Cutting zethrene into fragments: lower bounds in the Hubbard model

The molecule is C₂₄H₁₄, with the SMILES c1cc2cccc3c4cc5cccc6cccc(c4cc(c1)c23)c65. Its 24 carbons, numbered in that order, have one π orbital each, and the 29 bonds are 1–2–…–22, 1–22, 3–23, 7–23, 8–19, 10–24, 14–24, 18–24 and 21–23. The Hamiltonian is H = −t Σ hᵢⱼ + U Σ nᵢ↑nᵢ↓, where hᵢⱼ = Σσ (c†ᵢσ cⱼσ + h.c.) hops along a bond. Here t = 1 and U = 6, so energies are in units of t.

We bound E₀, the lowest energy of this finite lattice model with 24 π electrons, using interacting pieces of at most six atoms.

Bounds are rounded outwards (lower ones down, upper ones up). Gaps and percentages come from the printed numbers.

From above, the best determinant found, which breaks spin symmetry with |n↑ − n↓| up to 0.89, gives −9.287 and a matrix-product state of bond dimension 300 gives E₀ ≤ −11.631, with a hopping energy of −21.6. For a lower bound, put xᵢ = nᵢ − 1 and qᵢ = xᵢ²/2. Since Σxᵢ = 0, the on-site terms equal 6Σqᵢ. If H is cut into pieces, E₀ is at least the sum of their lowest eigenvalues, each taken over all electron numbers N and spins S (Anderson's bound).

Start with the hexagons. Each term is shared equally among those of the six pieces that contain it. Like pieces share a row.

piece | how many | N, S | energy ≥
−(h₁₂ + h₁,₂₂ + h₂₃ + h₂₁,₂₂) − (1/2)(h₃,₂₃ + h₂₁,₂₃) + 6(q₁ + q₂ + q₂₂) + 3(q₃ + q₂₁) + 2q₂₃ | 4 | 6, 0 | −2.533
−(h₇₈ + h₁₉,₂₀ + h₂₀,₂₁) − (1/2)(h₇,₂₃ + h₈,₁₉ + h₂₁,₂₃) + 3(q₇ + q₈ + q₁₉ + q₂₁) + 6q₂₀ + 2q₂₃ | 2 | 6, 0 | −2.706

So E₀ ≥ −4×2.533 − 2×2.706 = −15.544. The pieces' ground states disagree: ⟨h₇,₂₃⟩ is 0.65 in {7, 8, 19, 20, 21, 23} but 0.88 in {3, 4, 5, 6, 7, 23} (the symmetry-averaged trial state has 0.71), and ⟨q₈⟩ is 0.085 in {8, 9, 10, 18, 19, 24} but 0.114 in {7, 8, 19, 20, 21, 23} (the trial state has 0.078). Moving a little of a term to the piece where it contributes the higher energy raises the sum.

The next table tunes the shares, then adds a free-electron piece that spans the whole graph (its minimum is −Σ|one-electron levels|), and then lets overlapping pieces trade terms Sᵢ·Sⱼ, xᵢxⱼ and longer hops that cancel in the sum.

pieces | how many | atoms in each | equal | tuned | free piece | trades | gap/hopping energy | seconds
bonds | 29 | 2 | −32.43 | −32.27 | −26.10 | −26.10 | 67% | 2.7
stars (an atom and its neighbours) | 24 | 3–4 | −18.37 | −15.06 | −15.06 | −14.79 | 15% | 4.9
connected triples | 44 | 3 | −20.59 | −18.06 | −18.06 | −18.03 | 30% | 7.2
hexagons | 6 | 6 | −15.55 | −15.45 | −15.45 | −15.44 | 18% | 7.2
connected sets of four | 78 | 4 | −20.21 | −14.54 | −14.54 | −14.05 | 11% | 52
bonds with all their neighbours | 29 | 4–6 | −17.57 | −13.84 | −13.84 | −13.39 | 8.1% | 54

For the bonds with all their neighbours, the three steps remove 63%, 0% and 8% of the equal shares' gap. The stars end above the hexagons, although the latter have up to six atoms.

Here is a whole certificate on the stars, with the shares from the column “tuned” rounded. Copies are images under the twofold symmetry of H. A piece's slack is its mean in the symmetry-averaged trial state less its bound.

piece | copies | N, S | energy ≥ | slack
−0.4(h₁₂ + h₂₃) + 0.6q₁ + 4.3q₂ − 0.1q₃ | 2 | 3, 1/2 | −0.433 | 0.102
−0.6(h₁₂ + h₁,₂₂) + 4.8q₁ + 0.7q₂ + q₂₂ | 2 | 3, 1/2 | −0.705 | 0.129
−0.4h₁,₂₂ − 0.3h₂₁,₂₂ + 0.6q₁ − 0.1q₂₁ + 4.1q₂₂ | 2 | 2, 0 or 4, 0 | −0.369 | 0.102
−0.6h₂₃ − 0.7h₃₄ − 0.5h₃,₂₃ + q₂ + q₄ + 6q₃ − 0.1q₂₃ | 2 | 4, 1 | −0.896 | 0.209
−0.3h₃₄ − 0.4h₄₅ − 0.1q₃ + 4.1q₄ + 0.6q₅ | 2 | 2, 0 or 4, 0 | −0.369 | 0.095
−0.5(h₃,₂₃ + h₇,₂₃ + h₂₁,₂₃) + 0.2q₃ + 0.3q₇ + 5.9q₂₃ | 2 | 4, 1 | −0.748 | 0.208
−0.6(h₄₅ + h₅₆) + 0.9q₄ + 4.8q₅ + 0.6q₆ | 2 | 3, 1/2 | −0.720 | 0.133
−0.4(h₅₆ + h₆₇) + 0.6q₅ + 4.3q₆ − 0.1q₇ | 2 | 3, 1/2 | −0.433 | 0.098
−0.6h₆₇ − 0.5(h₇₈ + h₇,₂₃) + 1.1q₆ + 5.8q₇ − 0.1q₈ + 0.3q₂₃ | 2 | 4, 1 | −0.780 | 0.197
−0.5(h₇₈ + h₈,₁₉) − 0.8h₈₉ + 5.8q₈ + 1.8q₉ | 2 | tie, 3 to 5 electrons | −0.934 | 0.201
−0.2(h₈₉ + h₉,₁₀) + 0.3q₈ + 2.5q₉ − 0.1q₁₀ | 2 | 2, 0 or 4, 0 | −0.208 | 0.072
−0.8h₉,₁₀ − 0.7h₁₀,₁₁ − 0.5h₁₀,₂₄ + 1.7q₉ + 6.2q₁₀ + 0.9q₁₁ − 0.1q₂₄ | 2 | 3, 1/2 or 5, 1/2 | −1.017 | 0.248

So E₀ ≥ −2×0.433 − 2×0.705 − 2×0.369 − 2×0.896 − 2×0.369 − 2×0.748 − 2×0.720 − 2×0.433 − 2×0.780 − 2×0.934 − 2×0.208 − 2×1.017 = −15.224. The slacks of all copies add up to 3.588, which is this certificate's gap up to rounding, and 14% of that lies in the piece on {9, 10, 11, 24} and its image. The best entry in the table of all the cuts gives −13.39 ≤ E₀ ≤ −11.631.